13 repelling beads joined by 18 springs

Classical beads a to m move in three dimensions. Each of the springs ab, am, bc, be, cd, cf, de, dm, ef, fg, fl, gh, gk, hi, hl, ij, jk, kl has the energy r²/2, and each of the 78 pairs of beads adds 1/r, r being their distance. Springs can cross. Enclose the lowest energy E₀.

Bounds are rounded outwards (lower ones down, upper ones up), the best c down, and energies in other dimensions up. Unless stated otherwise, gaps come from the printed bounds.

For any w > 0, 1/r ≥ m(w) − wr²/2 with m = (3/2)w^(1/3), and equality at w = 1/r³. Giving each pair a weight w leaves Σ m(w) plus a quadratic form in the positions, with the matrix Ω = L − L(w), where L is the springs' graph Laplacian and L(w) that of the weights. So Ω ⪰ 0 proves E₀ ≥ Σ m(w).

Equal weights. The degrees are 2, 3, 3, 3, 3, 4, 3, 3, 2, 2, 3, 3, 2, and det(λ − L) = λ(λ − 2)²(λ − 3)²(λ − 4)²(λ³ − 7λ² + 10λ − 2)(λ³ − 11λ² + 34λ − 26). Its lowest nonzero root, 0.23844, must cover the eigenvalue 13w of L(w), so w = 0.01834 (rounded down) and E₀ ≥ 30.85.

Paths. There are 18, 24, 12, 12, 8, 4 pairs at graph distances D = 1, 2, 3, 4, 5, 6. Try w = c/D³. By Cauchy–Schwarz a pair's r² is at most D times the sum of r² along a shortest path, so it loads each spring there by c/D², shared equally among such paths. The loads, divided by c, are
cf ef fg fl: 1 + (10/3)/4 + 5/9 + 6/16 + 4/25 + 2/36 = 2.9794
ab dm hi jk: 1 + 3/4 + 1/9 + 2/16 + 2/25 + 2/36 = 2.1217
bc be cd de gh gk hl kl: 1 + (7/3)/4 + (3/2)/9 + 2/16 + 2/25 + 1/36 = 1.9828
am ij: 1 + 2/4 = 1.5
Loads up to 1 keep Ω ⪰ 0, so c ≈ 0.3356. The unrounded c gives m ≈ 1.0424, 0.5212, 0.3475, 0.2606, 0.2085, 0.1737 and E₀ ≥ 40.93. Testing Ω directly allows c = 0.4138, for 43.89.

Free weights. E is convex in the Gram matrix of the beads, so its minimum in 12 dimensions is easy to find, and its unrounded distances give the best w, here rounded down.
pairs | D | r | w | m | r in 3D
ab dm hi jk | 1 | 1.337 | 0.418 | 1.1215 | 1.34
am ij | 1 | 1.147 | 0.663 | 1.3080 | 1.15
bc be cd de gh gk hl kl | 1 | 1.283 | 0.473 | 1.1687 | 1.28
cf ef fg fl | 1 | 1.551 | 0.268 | 0.9671 | 1.55
ac ae cm em gi gj il jl | 2 | 2.394 | 0.0728 | 0.6263 | 2.39
ad bm hj ik | 2 | 1.840 | 0.16 | 0.8143 | 1.84
bd hk | 2 | 1.393 | 0.369 | 1.0759 | 1.39
bf df fh fk | 2 | 2.478 | 0.0657 | 0.6053 | 2.48
ce gl | 2 | 1.096 | 0.759 | 1.3683 | 1.10
cg cl eg el | 2 | 3.003 | 0.0369 | 0.4994 | 3.00
af fi fj fm | 3 | 3.753 | 0.0189 | 0.3996 | 3.75
bg bl ch ck dg dl eh ek | 3 | 3.930 | 0.0164 | 0.3811 | 3.83–4.03
ag al ci cj ei ej gm lm | 4 | 5.220 | 0.00702 | 0.2872 | 5.16–5.28
bh bk dh dk | 4 | 4.858 | 0.00872 | 0.3087 | 4.86
ah ak bi bj di dj hm km | 5 | 6.154 | 0.00429 | 0.2437 | 6.16
ai aj im jm | 6 | 7.463 | 0.0024 | 0.2008 | 7.46
Ω has the diagonal 0.567, 0.982, 0.761, 0.982, 0.761, 2.59, 0.761, 0.982, 0.567, 0.567, 0.982, 0.761, 0.567, and exact elimination finds only the positive pivots 0.567, 0.385, 0.220, 0.171, 0.004, 0.567, 0.268, 0.369, 0.01, 0.05, 0.002, 0.0008. So E₀ ≥ 48.827. Weights of 14 digits (0.02 s) give 48.8492, and with the best of 150 descents in 3D,
48.8492 ≤ E₀ ≤ 48.8515.

Relative to the upper bound, the gap is 37% with equal weights, 16% with paths, 10% with the best c and 0.0047% with free weights. The relaxed optimum spans 5 dimensions (numerically), with Σx² = 86.1, 1.63, 1.63, 0.601, 0.601 along its principal axes. The trial has Σx² = 86.1, 2.23, 2.23. Of the gap, from unrounded values, under 0.1% is the quadratic form Ω, and the tangents lose over 99.9%, led by the rows of bg (85.8%) and ag (14.0%). The best energies found in 1D (63.0458) and in 2D (49.2899) obey the same bound.